Glauber dynamics of the Ising antiferromagnet in a field on the tetragonal lattice

Every site of the tetragonal lattice (each site has 4 in-plane bonds and 2 interlayer bonds) has a spin + or −. A configuration's weight has a factor 3/4 per in-plane bond with equal spins, 3/5 per interlayer bond with equal spins and 3 per +. At rate 1 each site is redrawn given the rest. Bound the generator's least nonzero decay rate Δ, for all large periodic systems whose sides are multiples of 6 cells.

All bounds and ranges are rounded outwards (lower limits down, upper ones up). The percentage width comes from the printed bounds.

Dobrushin's bound. A one-site difference between two coupled copies heals at rate 1. It spreads to a neighbour no faster than its influence, the total variation by which it changes that neighbour's law. So Δ ≥ 1 − Σ influence. Throughout, outside neighbours are treated as independent, even if shared or adjacent, which only adds cases. A site's law, as one neighbour (the partner) changes, with one row for each value of its odds:
other neighbours | odds +:− without the partner | P(+) if the partner is +, − | influence (decimals rounded up)
in-plane bond (largest only):
in-plane +++, interlayer ++ | 729:1600 | 2187/8587, 243/643 | 0.1233
in-plane +++, interlayer +− | 81:64 | 243/499, 27/43 | 0.1410
in-plane +++, interlayer −− | 225:64 | 675/931, 75/91 | 0.0992
in-plane ++−, interlayer ++ | 81:100 | 243/643, 27/52 | 0.1414
in-plane ++−, interlayer +− | 9:4 | 27/43, 3/4 | 21/172
in-plane +−−, interlayer ++ | 36:25 | 27/52, 48/73 | 525/3796
in-plane +−−, interlayer +− | 4:1 | 3/4, 16/19 | 7/76
in-plane −−−, interlayer ++ | 64:25 | 48/73, 256/331 | 0.1159
interlayer bond (largest only):
in-plane ++++, interlayer + | 729:1280 | 2187/8587, 243/499 | 0.2323
in-plane ++++, interlayer − | 405:256 | 243/499, 675/931 | 0.2381
in-plane +++−, interlayer + | 81:80 | 243/643, 27/43 | 0.2500
in-plane +++−, interlayer − | 45:16 | 27/43, 75/91 | 768/3913
in-plane ++−−, interlayer + | 9:5 | 27/52, 3/4 | 3/13
in-plane ++−−, interlayer − | 5:1 | 3/4, 25/28 | 1/7
in-plane +−−−, interlayer + | 16:5 | 48/73, 16/19 | 256/1387
in-plane −−−−, interlayer + | 256:45 | 256/331, 256/283 | 0.1312
With the largest influences rounded up, 1 − (4·0.1414 + 2·1/4) is about −0.066, so it fails.

Pairs. Minus the generator is a sum H of projectors hₓ = 1 − (conditional average over site x), which commute unless adjacent, so H² ≥ H + Σ{h,h′} over bonds. Also {h,h′} ≥ −c(h + h′), with c the two sites' maximal correlation given the rest. The largest distinct values:
bond | their odds without each other | joint weights | c²
in-plane | 81:100, 81:100 | [[6561,10800], [10800,10000]] | 0.01997
interlayer | 81:80, 81:80 | [[6561,10800], [10800,6400]] | 0.0625
So the largest c on each bond equals the largest influence, and this gains nothing on Dobrushin.

The coefficient of h may depend on the other sites, which h leaves alone. An exact check shows {h,h′} + ah + a′h′ ≥ 0 with these a, listed by the site's odds without its partner, for partner +, −:
interlayer bond: 729:1280 → 0.264, 0.218; 1280:81 → 0.049, 0.321; 405:256 → 0.214, 0.283; 81:80 → 0.217, 0.284; 256:45 → 0.112, 0.29; 45:16 → 0.168, 0.299; 80:9 → 0.081, 0.285; 9:5 → 0.194, 0.308; 16:5 → 0.146, 0.349; 5:1 → 0.12, 0.308
in-plane bond: 729:1600 → 0.1, 0.133; 1600:81 → 0.025, 0.071; 81:64 → 0.124, 0.164; 225:64 → 0.091, 0.142; 81:100 → 0.12, 0.159; 100:9 → 0.04, 0.111; 9:4 → 0.104, 0.169; 25:4 → 0.063, 0.117; 36:25 → 0.111, 0.18; 64:25 → 0.096, 0.176; 64:9 → 0.053, 0.147; 4:1 → 0.081, 0.149
Over its bonds, a site's a add up, for example, to 0.218 + 0.214 + 4·0.124 = 0.928 amid in-plane ++++, interlayer +−; 2·0.217 + 0.133 + 3·0.12 = 0.927 amid in-plane +++−, interlayer ++; 0.284 + 0.168 + 0.164 + 3·0.104 = 0.928 amid in-plane +++−, interlayer +−; 2·0.194 + 2·0.159 + 2·0.111 = 0.928 amid in-plane ++−−, interlayer ++; 0.308 + 0.12 + 2·0.169 + 2·0.081 = 0.928 amid in-plane ++−−, interlayer +−; 2·0.299 + 0.142 + 3·0.063 = 0.929 amid in-plane +++−, interlayer −−; 2·0.146 + 3·0.18 + 0.096 = 0.928 amid in-plane +−−−, interlayer ++; 0.081 + 0.349 + 0.053 + 3·0.149 = 0.93 amid in-plane +−−−, interlayer +−. The largest possible sum is 0.93, so Δ ≥ 0.07.

Clusters. A semidefinite program shares the products in H² among the bonds and the connected sets of k sites, so that each set's Σb{h,h′} + Σah is ≥ 0 for every boundary. Then Δ ≥ 1 − Σa, summed over the sets that contain a site.
k | shapes | boundary cases | Δ ≥ (each a constant) | Δ ≥ (each a depends on the neighbours) | unknowns in the latter | seconds
2 | 2 | 133 | fails (≈ −0.065) | 0.0745 | 44 | 0.1
3 | 3 | 2070 | fails (≈ −0.033) | 0.0930 | 213 | 4
Without the positive products of non-neighbours, k = 3 gives 0.0865.

Upper bound. Δ ≤ ⟨H²⟩/⟨H⟩ for any test function. Take Σεₓuₓ, with u = 1, −1 on +, − and ε alternating in sign. With dₓ = hₓuₓ, the ratio is 1 + 2Σ_bonds Re(ε*ε′)⟨dd′⟩/Σ_sites |ε|²⟨d²⟩. Each average lies between its extremes over all boundary conditions of a surrounding patch:
patch | ⟨d²⟩ | ⟨dd′⟩ in-plane | ⟨dd′⟩ interlayer | Δ ≤
12 sites (0.04 s) | 0.457 to 0.915 | 0.046 to 0.122 | 0.098 to 0.212 | 0.585
14 sites (0.06 s) | 0.465 to 0.906 | 0.047 to 0.12 | 0.1 to 0.21 | 0.572
20 sites (1 s) | 0.492 to 0.88 | 0.051 to 0.115 | 0.104 to 0.207 | 0.532
Per cell, the last is 1 + (−4·0.051 − 2·0.104)/(0.88). So 0.0930 ≤ Δ ≤ 0.532, a width of 83% of the upper bound.